8 particles with the Yukawa repulsion exp(−2r)/r in a periodic 3D cell

8 identical classical particles lie in a periodic cell of volume 8, which is a 2 : 2 : 1 box. They and their images interact by v(r) = exp(−2r)/r. Enclose e₀, the least value of the energy per particle e.

Bounds, including those on the frustration, are rounded outwards (lower ones down, upper ones up). Gaps come from the printed bounds.

The edges are 2.52, 2.52, 1.26, and the wave exp(2πik·x) with indices (n₁ n₂ n₃) has k² = q/6.35, where q = n₁² + n₂² + 4n₃². Take Ewald's split v = s + w with s = ∫ exp(−τr²) exp(−1/τ) dτ/√(πτ) over τ > π, and let a hat denote the Fourier transform. Then e = b + ½ Σ s(r) + ½ Σ m ŵ(k). The first sum is over a particle's partners and images, averaged over particles, and the second over k ≠ 0, with m = |Σ exp(2πik·x)|²/64. The constant is b = [ŵ(0) − w(0)]/2 = 0.8401218029. Both sums are nonnegative, and a particle's own images give 0.000959, so e₀ ≥ 0.8410.

A Bravais lattice fits if its reciprocal basis has integer indices with determinant ±8. The best found are:
basis | q | first three r (partners) | ½ Σ s | ½ Σ m ŵ | e, at most
(2 0 1) (0 2 1) (0 2 −1) | 8, 8, 8 | 1.091 (8), 1.26 (6), 1.782 (12) | 0.0204773620 | 0.0195920112 | 0.880191177
(1 1 1) (2 0 −1) (0 2 −1) | 6, 8, 8 | 1.045 (4), 1.091 (4), 1.26 (2) | 0.023475 | 0.023298 | 0.88690
(1 1 1) (1 1 −1) (1 −3 0) | 6, 6, 10 | 0.891 (2), 1.179 (8), 1.26 (2) | 0.0316 | 0.0286 | 0.9004
(1 0 1) (2 2 0) (2 −1 −1) | 5, 8, 9 | 0.945 (2), 1.008 (2), 1.102 (2) | 0.03014 | 0.03094 | 0.9013
None of 304 numerical descents beats the first.

Following Delsarte and Yudin, move a function g(x) = Σ g_k cos(2πk·x)/8 from the first sum to the second. Both stay nonnegative if g lies below s summed over images and g_k ≥ −ŵ(k), and the bound rises by [g₀ − g(0)]/2. Linear programs find g, and Taylor bounds on boxes prove the inequality. Gaps are relative to the 0.0401 between b and the upper bound. Unused waves have g_k = 0, so their ½ Σ m ŵ is dropped, which is listed for the best trial on the same scale. The relaxed (dual) optimum can give an unused wave an impossible m ≤ −0.002, and the first with k² < 5.5 is named.
q up to | waves | lower bound | gap | dropped | violated | seconds
2 | 8 | 0.8537 | 66% | 49% | m(0 0 1) = −0.75 | 0.2
4 | 14 | 0.8605 | 49% | 49% | m(2 1 0) = −0.0053 | 0.2
6 | 38 | 0.8605 | 49% | 49% | – | 0.06
14 | 118 | 0.880089 | 0.25% | 0.25% | – | 0.2 (second of two passes)
22 | 232 | 0.88018601 | 0.013% | under 0.1% | – | 0.2
30 | 364 | 0.880191099 | 0.00019% | under 0.1% | – | 0.1 (second of two passes)
So 0.880191099 ≤ e₀ ≤ 0.880191177. The smallest gaps also reflect the solver's tolerance, which tightens from row to row.

Some waves of the best certificate, with m averaged over those related by symmetry (uncertified; 0 means zero within the solvers' tolerance):
indices | number | q | k | ŵ | ŵ + g_k | m, relaxed | m, trial
(1 0 0) | 4 | 1 | 0.397 | 0.545 | 0.539 | 0 | 0
(1 1 0) | 4 | 2 | 0.561 | 0.207 | 0.183 | 0 | 0
(0 0 1) | 2 | 4 | 0.794 | 0.0438 | 0.0304 | 0 | 0
(2 0 0) | 4 | 4 | 0.794 | 0.0438 | 0.0179 | 0 | 0
(1 0 1) | 8 | 5 | 0.887 | 0.0220 | 0.00444 | 0 | 0
(2 1 0) | 8 | 5 | 0.887 | 0.0220 | 5.7×10⁻⁵ | 0 | 0
(1 1 1) | 8 | 6 | 0.972 | 0.0114 | 1.0×10⁻⁵ | 0 | 0
(2 0 1) | 8 | 8 | 1.122 | 0.00325 | 0 | 1 | 1
(2 2 0) | 4 | 8 | 1.122 | 0.00325 | 0 | 1 | 1
(2 1 1) | 16 | 9 | 1.191 | 0.00178 | 1.1×10⁻⁵ | 0 | 0
(3 0 0) | 4 | 9 | 1.191 | 0.00178 | 1.5×10⁻⁵ | 0 | 0
(3 1 0) | 8 | 10 | 1.255 | 0.000981 | 5.7×10⁻⁶ | 0 | 0

The infinite fcc crystal has e = 0.880169541. This cell provably frustrates it, by between 2.15×10⁻⁵ and 2.17×10⁻⁵ per particle.